Vibrational levels v = 0 to 5 of ⁷⁴Ge¹²⁷I

The ²Π state of ⁷⁴Ge¹²⁷I, not rotating and with electron spin ignored, is modelled in cm⁻¹ on the whole line by

H = −0.6099 d²/dx² + V, V = 22070y² + 600y³ + 1800y⁴ − 400y⁵, y = 1 − e⁻ˣ < 1.

Here x = 1.3(r − 2.556) for a bond length r in Å, and the reduced mass 46.712 u gives the kinetic coefficient K = 0.6099. V was fitted to B3LYP/def2-TZVPP energies from 2.33 to 2.88 Å (rms error 0.8 cm⁻¹ about its unrounded minimum) and made to keep a single well outside that range; the rounded numbers define H.

Enclose the eigenvalues E₀ < … < E₅. Could a single Morse curve have these 6 levels? All claims are about this model, not about experiment.

Bounds, including derived ones and any figure marked "at least", are rounded outwards (lower ones down, upper ones up). Unless stated otherwise, widths and differences come from the printed numbers.

A lower bound on E₅ from a trial function needs one on E₆ first. The Morse curve M = 22170(y + 0.0005)² − 4 lies under V, since V − M ≈ 3.994 − 22.17y − 100y² + 600y³ + 1800y⁴ − 400y⁵ is never negative for y ≤ 1 (Sturm's theorem). Its levels, 232.6801(v + ½) − 0.6099(v + ½)² − 4, are lower bounds by the min–max principle: E₀ ≥ 112.1, E₁ ≥ 343.6, E₂ ≥ 573.8, E₃ ≥ 802.9, E₄ ≥ 1030.7, E₅ ≥ 1257.2 and E₆ ≥ 1482.6.

As trial functions take φ_v = exp(−(190.28 − v)x − 190.7e⁻ˣ) L_v^(380.56 − 2v)(381.4e⁻ˣ), with L a Laguerre polynomial. They are the eigenfunctions of a Morse curve close to 22180(y + 0.00042)², and their mean energies ε and variances σ² are rational. Kato's inequalities, ε − σ²/(β − ε) ≤ E_v ≤ ε + σ²/(ε − α) for E_(v−1) ≤ α < ε < β ≤ E_(v+1), pass each level's best bound so far to its neighbour. Going down, the first step is 1260.70932 − 3.8873/(1482.6 − 1260.70932) for E₅. Going up from E₀ ≤ 115.9106, the first step is 346.92340 + 1.345/231.0128 for E₁.

v | ε | σ² | lower | upper
0 | 115.91052 | 0.6494 | 115.9077 | 115.9106
1 | 346.92340 | 1.345 | 346.9175 | 346.9293
2 | 576.91159 | 1.330 | 576.9057 | 576.9174
3 | 805.87321 | 1.224 | 805.8678 | 805.8786
4 | 1033.80640 | 1.782 | 1033.7985 | 1033.8143
5 | 1260.70932 | 3.8873 | 1260.6917 | 1260.7265

Lehmann's method uses all functions at once: if (H − λ)(H − 1482.6) is negative on a j-dimensional space, at least j levels lie between λ and 1482.6, and as at most 6 lie below that, E_(6−j) > λ. Take exp(−(185.28 + k)x − 190.7e⁻ˣ) for k = 0, …, N − 1, which span φ₀ to φ₅ at N = 6. With Ritz values from above, the widths, in parts per million of the fundamental (231.0 cm⁻¹), are as follows. The first row is the table above, and the others are taken before rounding. Only the first row's time includes optimizing the exponents.

functions | E₀ | E₁ | E₂ | E₃ | E₄ | E₅ | time
one each | 13 | 51 | 51 | 47 | 68 | 150 | 500 ms
N = 6 | <0.001 | 0.0045 | 0.024 | 5.4 | 13 | 63 | 6 ms
N = 10 | <0.001 | <0.001 | <0.001 | <0.001 | <0.001 | 0.21 | 10 ms
N = 14 | <0.001 | <0.001 | <0.001 | <0.001 | <0.001 | <0.001 | 10 ms

For v = 2 and 3, ε is provably below E_v (by up to 0.00055), so the mean alone would have been a false upper bound. The best of these enclosures for ⁷⁴Ge¹²⁷I, rounded outwards, are:

v | E_v | E_v − 2E_(v−1) + E_(v−2)
0 | [115.90799, 115.90800] | –
1 | [346.92300, 346.92301] | –
2 | [576.91214, 576.91215] | [−1.02589, −1.02585]
3 | [805.87323, 805.87324] | [−1.02807, −1.02803]
4 | [1033.80408, 1033.80409] | [−1.03026, −1.03022]
5 | [1260.70255, 1260.70256] | [−1.03240, −1.03236]

A Morse spectrum has equal second differences, so these levels are not one. Extrapolating it from the lowest three gives 10E₂ − 15E₁ + 6E₀ for v = 5. That lies in [1260.72419, 1260.72450], and is too high by at least 0.021 cm⁻¹.

Gaps and ratios use the printed bounds unless stated. Intermediate decimals and uncertified values are each rounded from full precision.